Two qubits, and one mode with tilted coupling

With Pauli matrices X, Y, Z and an untruncated oscillator a, in units of a's quantum,
H = 0.25(Z₁ + Z₂) + a†a + (0.5X₁ + 0.25(Z₁ + X₂) + 0.125Z₂)(a + a†).
Bound the ground energy E from below, by sums of squares and by constraints on the ground state's moments.

Bounds are rounded outwards (lower ones down, upper ones up). Gaps and percentages come from the printed numbers.

H is real. A Ritz state with up to 10 quanta gives E ≤ −1.00932523, which is S ≈ 0.509 below the uncoupled level at −0.500. Dropping the square A†A with A = 0.5X₁ + 0.25(Z₁ + X₂) + 0.125Z₂ + a leaves −0.390625 + 0.25(Z₁ + Z₂) − 0.25X₁X₂ − 0.125(X₁Z₂ + Z₁X₂) − 0.0625Z₁Z₂, so E ≥ −1.0519, a gap of 0.084 S.

Any other squares A†A may be dropped too, if what remains acts on the qubits alone. Letting A combine a, a† and qubit operators of the same symmetry gives −1.0141, closing 89% of that gap. Further terms in A, the best pair first, with the runners-up in brackets:
X₁a and X₁a†: −1.01002, 98% closed (in their place, the pair with X₂a would reach about −1.01103 and that with X₁Z₂a −1.01215).
iY₁a and iY₁a†: −1.00962, 99% closed (in their place, the pair with Z₁a would reach about −1.00962 and that with iY₁X₂a −1.00980).
X₁X₂a and X₁X₂a†: −1.00948, 99.6% closed (in their place, the pair with Z₁X₂a would reach about −1.00953 and that with iY₁X₂a −1.00957).

Allowing every A that is linear in the oscillator is the same as minimizing ⟨H⟩ over moments of degree 2 with all ⟨A†A⟩ ≥ 0, and gives −1.00932537. An eigenstate also has ⟨[H, O]⟩ = 0.
A ground state has ⟨O†[H, O]⟩ ≥ 0 as well, since O cannot lower its energy. One case limits the fourth moment:
O = a²: ⟨X₁a†²a + 0.5(Z₁a†²a + X₂a†²a) + 0.25Z₂a†²a + 2a†²a²⟩ ≤ 0.

In the table O runs over the products whose commutator fits the degree, and ⟨Oᵢ†[H, Oⱼ]⟩ is a positive matrix. A row keeps the bound from a subset of its constraints if that came out higher.
constraints | moments | lower bound | gap/S | time
degree 2: squares | 51 | −1.00932537 | 2.8e-7 | 20 ms
and [H, O] | 51 | −1.00932537 | 2.8e-7 | 20 ms
and O†[H, O] | 51 | −1.00932537 | 2.8e-7 | 50 ms
degree 4: squares alone | 125 | −1.00932537 | 2.8e-7 | 40 ms
and O†[H, O] for O = a² | 125 | −1.00932528 | 9.8e-8 | 60 ms
and [H, O] | 125 | −1.00932525 | 3.9e-8 | 70 ms
and O†[H, O] | 125 | −1.00932525* | 3.9e-8 | 0.3 s
*Proved, but the solver was too inaccurate to tell whether these constraints give more.
Squares of degree 4 alone gain nothing, as their quartic terms cannot cancel. The solver's residuals are bounded with the ground state's ‖aᵏψ‖ ≤ 1.125ᵏ, which follows from taking those powers for O. Maximizing ⟨H⟩ under the last row's constraints gives E ≤ −1.0093246 with no trial state.

With ⟨H⟩ held below the Ritz bound, the sixth row encloses these moments of the equal mixture of ground states:
moment | first row's optimum (uncertified) | proved
⟨Z₁⟩ | −0.688 | [−0.6879, −0.6878]
⟨Z₂⟩ | −0.784 | [−0.7838, −0.7837]
⟨X₁a⟩ | −0.610 | [−0.6099, −0.6098]
⟨Z₁a⟩ | −0.478 | [−0.4781, −0.4780]
⟨X₂a⟩ | −0.527 | [−0.5267, −0.5266]
⟨Z₂a⟩ | −0.561 | [−0.5614, −0.5613]
⟨a²⟩ | 0.626 | [0.6262, 0.6263]
⟨a†a⟩ | 0.611 | [0.6111, 0.6112]